Blume–Capel model on the compressed body-centred tetragonal lattice, with J₁, J₂, J₃, h and D

The infinite compressed body-centred tetragonal lattice consists of the integer points (x, y, z) with all three coordinates even or all odd, with metric R² = 2x² + 2y² + z². Each site has a spin S = 0 or ±1, and H = Σ J SᵢSⱼ + Σ D Sᵢ² − Σ h Sᵢ, counting each pair once, with couplings labelled by symmetry class.

class | R² | example | pairs per site
1 | 4 | (0,0,0) to (0,0,2) | 1
2 | 5 | (0,0,0) to (1,1,1) | 4
3 | 8 | (0,0,0) to (2,0,0) | 2

Bound the ground-state energy per site, E₀, for (J₁, J₂, J₃, h, D) = (4, −1, 4, 5, 1), (3, 1, −1, 1, −1), (−20, 16, 10, 164, 27) and (8, 9, 8, 52, 30).

With spatial averages M = ⟨S⟩, Q = ⟨S²⟩ and C = ⟨SᵢSⱼ⟩, the energy per site is E = J₁C₁ + 4J₂C₂ + 2J₃C₃ − hM + DQ. An inequality that holds in every state of a small cluster can be averaged over all the cluster's symmetry images. That makes it a linear constraint on these moments in any configuration, periodic or not. Below, a, b, c, … are the values on a cluster's sites, in order, and brackets give the classes of their pairs. Each step adds a constraint that the last optimum violates, and minimizes E again. The steps were picked from a wider search, with the final certificate known.

For (4, −1, 4, 5, 1), E = −5M + Q + 4C₁ − 4C₂ + 8C₃. Term by term, E ≥ −21 at the moments (M, Q, C₁, C₂, C₃) = (1, 0, −1, 1, −1).
On the site a (0,0,0), the integer N = a has ⟨N⟩ = M and ⟨N²⟩ = Q, so N(N−1) ≥ 0 gives L₁ = −M + Q ≥ 0. It was −1 at the last optimum; now linear programming gives E ≥ −20 at (1, 1, −1, 1, −1).
On (0,0,0), (2,0,0) [in class 3], (a+b)(a+b−1) ≥ 0 gives L₂ = −M + Q + C₃ ≥ 0. It was −1; now E ≥ −15 at (0, 1, −1, 1, −1).
On the triangle a (0,0,0), b (2,0,0), c (1,1,1) [ac, bc in class 2; ab in 3], (3a+3b−c)(3a+3b−c−1) ≥ 0 gives L₃ = −5M + 19Q − 12C₂ + 18C₃ ≥ 0. It was −11; now E ≥ −162/13 at (11/13, 1, −1, 1, −2/13).
On (0,0,0), (0,0,2) [in class 1], (a+b)(a+b−1) ≥ 0 gives L₄ = −M + Q + C₁ ≥ 0. It was −11/13; now E ≥ −34/3 at (0, 1, −1, 1/12, −1).
On (0,0,0), (1,1,1), (0,0,2) [ac in 1; ab, bc in 2], a² + c² − ab + 2ac − bc ≥ 0 in all 3³ states, so L₅ = Q + C₁ − C₂ ≥ 0. It was −1/12; now E ≥ −11 at (0, 1, −1, 0, −1).
The certificate is E + 11 = 5L₂ + 4L₅ + 8(1 − Q) + 3(1 + C₃), in which no term is negative. From above, a search of periodic cells suggests S = −1 where x + y + z ≡ 0, 1 mod 4; otherwise S = +1 (4-site cell). Per cell SᵢSⱼ sums to −4 over 4, 0 over 16 and −8 over 8 pairs, which matches the optimum, so E₀ = −11.
Relative to the ordering energy (a uniformly random configuration’s energy minus this one’s), 2/3 + 11 = 35/3, the gap went 86%, 77%, 34%, 13%, 2.9%, 0, and dropping one constraint reopens it to 2.5% (L₂) or 2.9% (L₅). The simpler choice of S = −1 where x − y ≡ 0 mod 4; otherwise S = +1 (2-site cell) has moments (0, 1, 1, 0, −1), so the certificate's nonzero term is L₅ = 2, and it lies 4·2 = 8 above the lower bound.

For (3, 1, −1, 1, −1), E = −M − Q + 3C₁ + 4C₂ − 2C₃. With L₁ to L₅, E ≥ −10 at (0, 1, −1, −1, 1).
On the sites of L₅, (2a+b+2c)(2a+b+2c−1) ≥ 0 gives L₆ = −5M + 9Q + 8C₁ + 8C₂ ≥ 0. It was −7; now E ≥ −33/4 at (−1, 1, −3/4, −1, 1).
On the sites of L₅, (a+b+c)(a+b+c+1) ≥ 0 gives L₇ = 3M + 3Q + 2C₁ + 4C₂ ≥ 0. It was −11/2; now E ≥ −121/17 at (5/17, 1, 1/17, −1, 1).
On (0,0,0), (1,1,1) [in class 2], (a+b)(a+b−1) ≥ 0 gives L₈ = −M + Q + C₂ ≥ 0. It was −5/17; now E ≥ −7 at (1/5, 1, −1/5, −4/5, 1).
On the sites of L₅, (a+b+c)(a+b+c−1) ≥ 0 gives L₉ = −3M + 3Q + 2C₁ + 4C₂ ≥ 0. It was −6/5; now E ≥ −27/4 at (0, 1, −3/4, −3/8, 1).
On the sites of L₅, ab + ac + bc ≥ −1 in all 3³ states, so L₁₀ = 1 + C₁ + 2C₂ ≥ 0. It was −1/2; now E ≥ −6 at (1/3, 1, −2/3, −1/6, 1).
The certificate is E + 6 = L₄ + 2L₁₀ + 2(1 − Q) + 2(1 − C₃). Take S = −1 where z ≡ 0, 1 mod 4; otherwise S = +1 (4-site cell). Per cell SᵢSⱼ sums to −4 over 4, 0 over 16 and 8 over 8 pairs, and the moments are (0, 1, −1, 0, 1), so E₀ = −6.
Relative to the ordering energy, −2/3 + 6 = 16/3, the gap went 75%, 42%, 21%, 19%, 14%, 0, and dropping one constraint reopens it to 3.8% (L₄) or 14% (L₁₀). The simpler choice of S = −1 where z ≡ 0 mod 3; otherwise S = +1 (3-site cell) has moments (1/3, 1, −1/3, −1/3, 1), so the certificate's nonzero term is L₄ = 1/3, and it lies 1/3 above the lower bound.

For (−20, 16, 10, 164, 27), E = −164M + 27Q − 20C₁ + 64C₂ + 20C₃. With L₁ to L₁₀, E ≥ −157 at (1, 1, 1, 0, 0).
On the sites of L₈, (a+b−1)(a+b−2) ≥ 0 gives L₁₁ = 1 − 3M + Q + C₂ ≥ 0. It was −1; now E ≥ −117 at (1/2, 1, 1, −1/2, −1/2).
On the sites of L₈, −a − b + ab ≥ −1 in all 3² states, so L₁₂ = 1 − 2M + C₂ ≥ 0. It was −1/2; now E ≥ −93 at (1, 1, 1, 1, 0).
On the sites of L₂, (a+b−1)(a+b−2) ≥ 0 gives L₁₃ = 1 − 3M + Q + C₃ ≥ 0. It was −1; now E ≥ −177/2 at (1/2, 1/2, 1, 0, 0).
On the sites of L₄, (a−b)(a−b−1) ≥ 0 gives L₁₄ = Q − C₁ ≥ 0. It was −1/2; now E ≥ −85 at (1/2, 1, 1, 0, −1/2).
On the sites of L₂, −a − b + ab ≥ −1 in all 3² states, so L₁₅ = 1 − 2M + C₃ ≥ 0. It was −1/2; now E ≥ −157/2 at (1/2, 1/2, 1/2, 0, 0).
On the tetrahedron a (0,0,0), b (2,0,0), c (1,−1,1), d (1,1,1) [ac, ad, bc, bd in 2; ab, cd in 3], N = a+b+c+d has ⟨N⟩ = 4M and ⟨N²⟩ = 4Q + 8C₂ + 4C₃, so (N−2)(N−3) ≥ 0 gives L₁₆ = 3 − 10M + 2Q + 4C₂ + 2C₃ ≥ 0. It was −1; now E ≥ −303/4 at (3/4, 3/4, 3/4, 1/2, 1/2).
The certificate is E + 303/4 = (3/2)L₁ + 53L₁₂ + 20L₁₄ + (29/2)L₁₅ + (11/4)L₁₆. Take S = 0 at (0,0,0); otherwise S = +1, with periods (0,0,2), (2,2,0), (2,−2,0) (4-site cell). Per cell SᵢSⱼ sums to 3 over 4, 8 over 16 and 4 over 8 pairs, which matches the optimum, so E₀ = −303/4.
Relative to the ordering energy, 18 + 303/4 = 375/4, the gap went 87%, 44%, 18%, 14%, 9.9%, 2.9%, 0, and dropping one constraint reopens it to 12% (L₁₂), 5.3% (L₁₄), 3.5% (L₁₅) or 2.9% (L₁₆). Dropping just L₁ costs nothing. For general couplings the multipliers are (J₁ − 8J₂ − 4J₃ + h + D)/2 on L₁, h − J₁ − 4J₂ − 4J₃ − D on L₁₂, −J₁ on L₁₄, (h − J₁ − 8J₂ − D)/2 on L₁₅ and (J₁ + 8J₂ + 4J₃ − h + D)/4 on L₁₆. Varying h alone, the proof holds for 161 ≤ h ≤ 175. Below 161 the structure is beaten by S = −1 at (0,0,0); otherwise S = +1, with periods (0,0,2), (2,2,0), (2,−2,0) (4-site cell), with moments (1/2, 1, 1, 0, 0). Above 175 it is beaten by S = +1 everywhere, with moments (1, 1, 1, 1, 1).

For (8, 9, 8, 52, 30), E = −52M + 30Q + 8C₁ + 36C₂ + 16C₃. With L₁ to L₁₆, E ≥ −155/12 at (1/24, 17/24, 1/3, −2/3, −2/3).
On the sites of L₁₆, N = a+b+c+d has ⟨N⟩ = 4M and ⟨N²⟩ = 4Q + 8C₂ + 4C₃, so (N−1)(N−2) ≥ 0 gives L₁₇ = 1 − 6M + 2Q + 4C₂ + 2C₃ ≥ 0. It was −11/6; now E ≥ −11/2 at (1/4, 1/4, 0, 0, 0).
The certificate is E + 11/2 = 5L₂ + (8/3)L₄ + (10/3)L₈ + (8/3)L₉ + (11/2)L₁₇. Take S = +1 where x + y + z ≡ 0 mod 4; otherwise S = 0 (4-site cell). Per cell SᵢSⱼ sums to 0 over 4, 0 over 16 and 0 over 8 pairs, which matches the optimum, so E₀ = −11/2.
Relative to the ordering energy, 20 + 11/2 = 51/2, the gap went 29%, 0, and dropping one constraint reopens it to 2.7% (L₂), 0.98% (L₄), 2.9% (L₉) or 29% (L₁₇). Dropping just L₈ costs nothing. As C₃ = L₂ − (2/3)L₄ − (4/3)L₈ + (1/3)L₉, any configuration within ε of E₀ has −(2/5)ε ≤ C₃ ≤ (1/5)ε.

The searches whose results were kept took 0.6 s.